Rabi-coupled bosons on the kagome lattice at filling 1

Each site of the infinite kagome lattice (corner-sharing triangles) holds any number of bosons a and b, with n = n_a + n_b. A site has 4 neighbours.
H = −Σ_⟨ij⟩ K_ij + Σ u_i, with K_ij = a_i†a_j + b_i†b_j + h.c. and u = (3/2)n_a(n_a − 1) + (3/2)n_b(n_b − 1) − (3/2)n_a n_b − (2/3)(a†b + b†a).
Bound e, the lowest energy per site at mean density ⟨n⟩ = 1.

Bounds and percentage ranges are rounded outwards (lower ends down, upper ends up). Gaps and other percentages come from the printed numbers.

Anderson's bound writes H as a sum of overlapping cluster Hamiltonians h, each at least its lowest level. A chemical potential handles the density: replacing u by v = u + 4.4n shifts e by 4.4. Each h conserves N = Σ n, so small N can be diagonalized (levels at or near the minimum are rounded down, to certified floors). For the tail of large N, h is bounded by a sum of one-site floors, since ±K_ij ≤ n_i + n_j, and minimizing over the composition, with a†b + b†a ≤ n, gives u ≥ (3/8)n² − (13/6)n.
A bond has h = −K₁₂ + ¼(v₁ + v₂). On |b, b⟩, |a, b⟩, |a, a⟩, |b², 0⟩, |ab, 0⟩, |a², 0⟩ (symmetrized) it is [2.2, −(1/6)√2, 0, −2, 0, 0; −(1/6)√2, 2.2, −(1/6)√2, 0, −2, 0; 0, −(1/6)√2, 2.2, 0, 0, −2; −2, 0, 0, 2.95, −(1/6)√2, 0; 0, −2, 0, −(1/6)√2, 1.825, −(1/6)√2; 0, 0, −2, 0, −(1/6)√2, 2.95]. For N = 0…5 the lowest levels are 0, −0.067, −0.1539, −0.132, −0.058, 0.111, and none is below 0.353 from there to N = 8. For whole n the floor is 0.09375n² − (53/120)n ≥ 0.41n − 919/480 on each end, so h ≥ 0.41N − 919/240, which is at least −0.1392 from N = 9 on. So e ≥ −4.4 + 2 × (−0.1539) ≥ −4.708.

Trial states bound e from above. The best Gutzwiller product of one-site states that was found has probabilities P(0), P(1), … ≈ 0.351, 0.383, 0.196, 0.058, 0.011, 0.001, <0.001, … with |⟨a⟩| = 0.70 and |⟨b⟩| = 0.70. From its unrounded amplitudes, on-site energy −0.579 and hopping −3.896 give e ≤ −4.475. Products of clusters of 2 sites, holding 1/4 of the bonds, give −4.479.

In the table, a cluster's bonds first have equal weights within a class, each with its share of its ends. Then each u, n and bond gets its own weight. The chemical potential is optimized for every entry. Sectors up to the listed N are certified one by one, on symmetric states, which hold the lowest level by Perron–Frobenius. Gaps from the reweighted bounds to −4.479 are relative to T = 3.90, the size of the hopping energy in the cluster product.
clusters | sites | N ≤ | states in the largest sector | e ≥ (equal) | e ≥ (reweighted) | gap | seconds
bonds | 2 | 18 | 670 | −4.708 | −4.708 | 5.9% | 0.2
pairs of adjacent bonds | 3 | 14 | 5916 | −4.611 | −4.611 | 3.4% | 0.8
triangles | 3 | 14 | 2040 | −4.606 | −4.606 | 3.3% | 0.3

At the optimum the 3-site cluster has N = 3, and P(n) ≈ 0.294, 0.447, 0.225, 0.034, <0.001, …, against 0.350, 0.384, 0.196, 0.058, 0.011, 0.001, <0.001, … in the cluster product. Thus −4.606 ≤ e ≤ −4.479, and the Gutzwiller bound is too high by 0.10% to 3.4% of T.

With the hopping scaled by s, using reweighted triangles:
s | e ≥ | Gutzwiller e ≤
1/4 | −1.688 | −1.626
1/2 | −2.645 | −2.550
3/4 | −3.621 | −3.505
5/4 | −5.596 | −5.452
3/2 | −6.589 | −6.435
2 | −8.579 | −8.409
As e is concave in s, the true hopping energy at s = 1 is at least (−8.579 + 4.479)/1 = −4.1 and at most (−4.479 + 1.688)/0.75 < −3.721.